Weighted clusters for the spin-1/2 ring-exchange model on a bond-depleted face-centred cubic lattice, J = (0.2, 1, 1), K = 0.2

Spins 1/2 sit on an infinite face-centred cubic lattice with 1/6 of its bonds removed. Its 3D cell has four sites (A1 to A4), and A2(−1,0,0) is A2 shifted by (−1,0,0) cells. Each cell's 20 bonds form three symmetry classes:
class 1, J₁ = 0.2: A1–A2, A1–A2(−1,0,0), A1–A2(0,0,1), A1–A2(0,−1,1), A3–A4, A3–A4(−1,0,0), A3–A4(0,0,1), A3–A4(0,−1,1) (making separate nets)
class 2, J₂ = 1: A1–A4(0,0,1), A1–A4(−1,0,1), A2–A3, A2–A3(0,1,0) (making chains)
class 3, J₃ = 1: A1–A3, A1–A3(−1,0,0), A1–A3(0,1,0), A1–A3(−1,1,0), A2–A4, A2–A4(−1,0,0), A2–A4(0,1,0), A2–A4(−1,1,0) (making sheets)
H = Σ J Sᵢ·Sⱼ + K Σ R counts each bond once, with K = 0.2 and ħ = 1. Each cell has a term R on the rings A1–A3(−1,1,0)–A1(0,1,0)–A3(0,1,0) and A2–A4–A2(1,0,0)–A4(0,1,0). It is the cyclic permutation of the four spins plus its inverse. Bound the ground-state energy per site, e.

Bounds are rounded outwards (lower ones down, upper ones up). Unless stated otherwise, gaps and percentages come from the printed numbers.

Let c₁, c₂, c₃ be the means of ⟨S·S⟩ over each class and r that of ⟨R⟩ over the rings. Then e = 0.4 c₁ + c₂ + 2c₃ + 0.1 r. One bond has S·S = −3/4, 1/4 at total spin 0, 1, with levels −0.15, 0.05 in class 1; −0.75, 0.25 in classes 2 and 3. R lies between −2 and 2. Term by term, e ≥ −2 × 0.15 − 3 × 0.75 − (1/2) × 0.4 = −2.7500.

Any state bounds e from above. These repeat a unit along the given cell vectors, perhaps with commuting or disjoint gates on top, so that interval arithmetic can evaluate them on the infinite lattice.
optimized unit | repeated by | e ≤
four unentangled spins | (1,0,0) (0,1,0) (0,0,1) | −0.65 + 10⁻⁶
one 16-site cluster | (1,1,0) (1,−2,1) (0,1,1) | −0.7403
one 16-site cluster joined by four 4-site gates | (1,1,0) (1,−2,1) (0,1,1) | −0.7830

For Anderson's cluster bound, spread one cell's total couplings, 1.6 for c₁, 4 for c₂, 8 for c₃ and 0.4 for r, over the matching terms in a cluster, to make an operator W. Averaged over its symmetry copies, ⟨W⟩ = 4e in the ground state, so e ≥ λ/4 for its lowest eigenvalue λ. The weights can be tuned, and other terms added with weights that cancel over equivalent places, since neither changes that average. These are five of 38 clusters tried with tuned weights, each the best trade-off of bound and simplicity in its size range, except III, picked as a weaker contrast:
I, a class-3 square with four of its 22 neighbours: A1, A3, A1(0,−1,0), A3(−1,0,0), A2(0,−1,1), A4(−1,−1,1), A4(−1,0,1), A4(0,−1,1)
II, a triangle with seven of its 19 neighbours: A1, A2, A3, A3(0,1,0), A1(1,0,0), A4(0,0,1), A4(−1,0,0), A4(−1,1,0), A2(−1,0,0), A4
III, a class-3 square with eight of its 22 neighbours: A1, A3, A1(0,−1,0), A3(−1,0,0), A2, A2(−1,0,0), A2(0,−1,0), A4(0,0,1), A2(−1,−1,0), A4(−1,0,1), A4(0,−1,1), A4(−1,−1,1)
IV, a class-1 bond with eleven of its 16 neighbours: A1, A2, A1(1,0,0), A4(0,0,1), A2(−1,0,0), A3, A3(0,1,0), A4(−1,0,0), A4(−1,1,0), A3(−1,0,0), A3(−1,1,0), A4, A4(0,1,0)
V, a square with twelve of its 22 neighbours: A1, A2, A1(1,0,0), A4(0,0,1), A3, A3(0,1,0), A2(1,0,0), A2(−1,0,0), A4, A4(−1,0,0), A4(0,1,0), A4(−1,1,0), A3(1,0,0), A3(−1,0,0), A3(1,1,0), A3(−1,1,0)

The table has certified lower bounds on e, with the number of free weights in brackets. The gap is from a row's best bound to the best trial state's energy, relative to 0.8080, that state's depth below the infinite-temperature energy 0.025.
cluster | sites | bonds by class | equal weights | tuned weights | added pair terms | added four-site terms | gap | seconds
I | 8 | 5+3+7 | −1.1145 | −1.0091 (12) | −0.9860 (19) | −0.9754 (132) | 24% | 0.5
II | 10 | 8+4+9 | −1.1690 | −0.9611 (18) | −0.9568 (30) | not run | 22% | 0.9
III | 12 | 8+8+4 | −0.9711 | none free | −0.9706 (1) | none free | 23% | 0.4
IV | 13 | 11+6+12 | −1.0374 | −0.9103 (14) | −0.8961 (30) | not run | 14% | 6
V | 16 | 14+8+16 | −0.9753 | −0.8948 (9) | −0.8748 (21) | not run | 11% | 33
On V, tuned weights close 42% of the gap from −0.9753 and added pair terms 10%. The 10 sites of II beat the 12 of III by 0.0138.

Number the sites of V from 1 to 16. Each row's terms share its weight evenly.
for | terms | equal weight | mean in a ground state of that W | tuned weight
c₁ | 1–2, 2–3 | 8/35 | 0.109 | −0.89
c₁ | 1–8, 3–7 | 8/35 | 0.105 | 0.43
c₁ | 4–5, 4–6 | 8/35 | 0.240 | −0.03
c₁ | 5–9, 5–10, 6–11, 6–12 | 16/35 | −0.153 | 1.9
c₁ | 9–13, 10–14, 11–15, 12–16 | 16/35 | −0.095 | 0.19
c₂ | 1–4, 3–4 | 1 | −0.355 | 0.09
c₂ | 2–5, 2–6 | 1 | −0.196 | 3.58
c₂ | 7–13, 7–15, 8–14, 8–16 | 2 | −0.231 | 0.33
c₃ | 1–5, 1–6, 3–5, 3–6 | 2 | −0.325 | 0.01
c₃ | 1–14, 1–16, 3–13, 3–15 | 2 | −0.346 | 0.26
c₃ | 2–9, 2–10, 2–11, 2–12 | 2 | −0.161 | 6.72
c₃ | 7–9, 7–11, 8–10, 8–12 | 2 | −0.301 | 1.01
r | 2–9–7–11, 8–10–2–12 | 0.4 | −1.532 | 0.4
Equal weights let c₃ be −0.346 on 1–14 but −0.161 on the equivalent 2–9. Tuning gives these two terms the weights 0.065 and 1.7, and both means become −0.302 in a mixture of the tuned W's lowest states. For total Sᶻ = 1, 2, 3, 4, 5, W's lowest levels are −3.5789, −3.5789, −3.5789, −3.4851, −3.3657, and no other sector goes below the least of them. With these rounded weights, interval Cholesky factorization proves W ≥ −3.5789, so e ≥ −0.8948.

That optimum still tells apart operators that the lattice makes equivalent. Added terms equalize the sets (a), (b) and (c) in turn, each the best of up to four tried, using four of the twelve further free weights.
set | added terms | mean just before its turn | weight
(a) | S·S on 2–7, 2–8 | 0.208 | −1.61
(a) | S·S on 5–13, 5–14, 6–15, 6–16 | 0.219 | 0.37
(a) | S·S on 9–11, 10–12 | 0.249 | 1.24
(b) | S·S on 2–13, 2–14, 2–15, 2–16 | −0.177 | 0.75
(b) | S·S on 5–7, 5–8, 6–7, 6–8 | −0.269 | −0.75
(c) | S·S on 1–13, 1–15, 3–14, 3–16 | −0.198 | 0.14
(c) | S·S on 7–10, 7–12, 8–9, 8–11 | −0.301 | −0.14
The 13 earlier weights are now −0.27, 0.15, 0.05, 1.27, 0.4, 0.1, 3.69, 0.21, 0.16, 0.19, 6.85, 0.8, 0.4. With this rounding, W ≥ −3.5025, so e ≥ −0.8757, a gain of 0.0191. With unrounded weights, the three steps bring 42%, 52% and 6% of the gain. The table's −0.8748 comes from a separate certificate, with all 21 free weights tuned to seven decimals.

The best lower bound is the table's entry for V with added pair terms, whose certificate isn't printed. So −0.8748 ≤ e ≤ −0.7830, which is 0.1330 to 0.2248 below the unentangled state's −0.65. Diagonalizing 20 sites with periods (2,0,1) (1,−2,1) (0,1,1) gives an uncertified −0.8609.
uncertified mean | optimum of cluster V | best trial state | difference × coefficient in e
c₁ | 0.2049 | 0.2083 | 0.0014
c₂ | −0.3312 | −0.2775 | 0.0537
c₃ | −0.3029 | −0.2964 | 0.0130
r | −0.1966 | 0.0410 | 0.0238
The last column adds up to 0.0919, which differs from cluster V's gap of 0.0918 owing to rounding.

Retuning cluster IV, without added terms, at other values of K gives these bounds, beside its uncertified means:
K | e ≥ | c₁ | c₂ | c₃ | r
−0.4 | −1.0278 | 0.17 | −0.25 | −0.32 | 1.07
−0.2 | −0.9374 | 0.20 | −0.29 | −0.33 | 0.74
0 | −0.8886 | 0.21 | −0.32 | −0.33 | 0.16
0.4 | −1.0071 | 0.05 | −0.23 | −0.25 | −1.50
0.6 | −1.1783 | −0.01 | −0.16 | −0.24 | −1.82
1 | −1.5543 | −0.02 | −0.10 | −0.24 | −1.92
Used as a trial state at another K, the original ground state has energy e + (0.5 r)(K − 0.2), which can't be below that row's bound. Since e ≤ −0.7830, K = 1 gives r ≥ (−1.5543 + 0.7830)/0.4 ≥ −1.929 and K = −0.2 gives r ≤ (−0.9374 + 0.7830)/(−0.2) ≤ 0.772.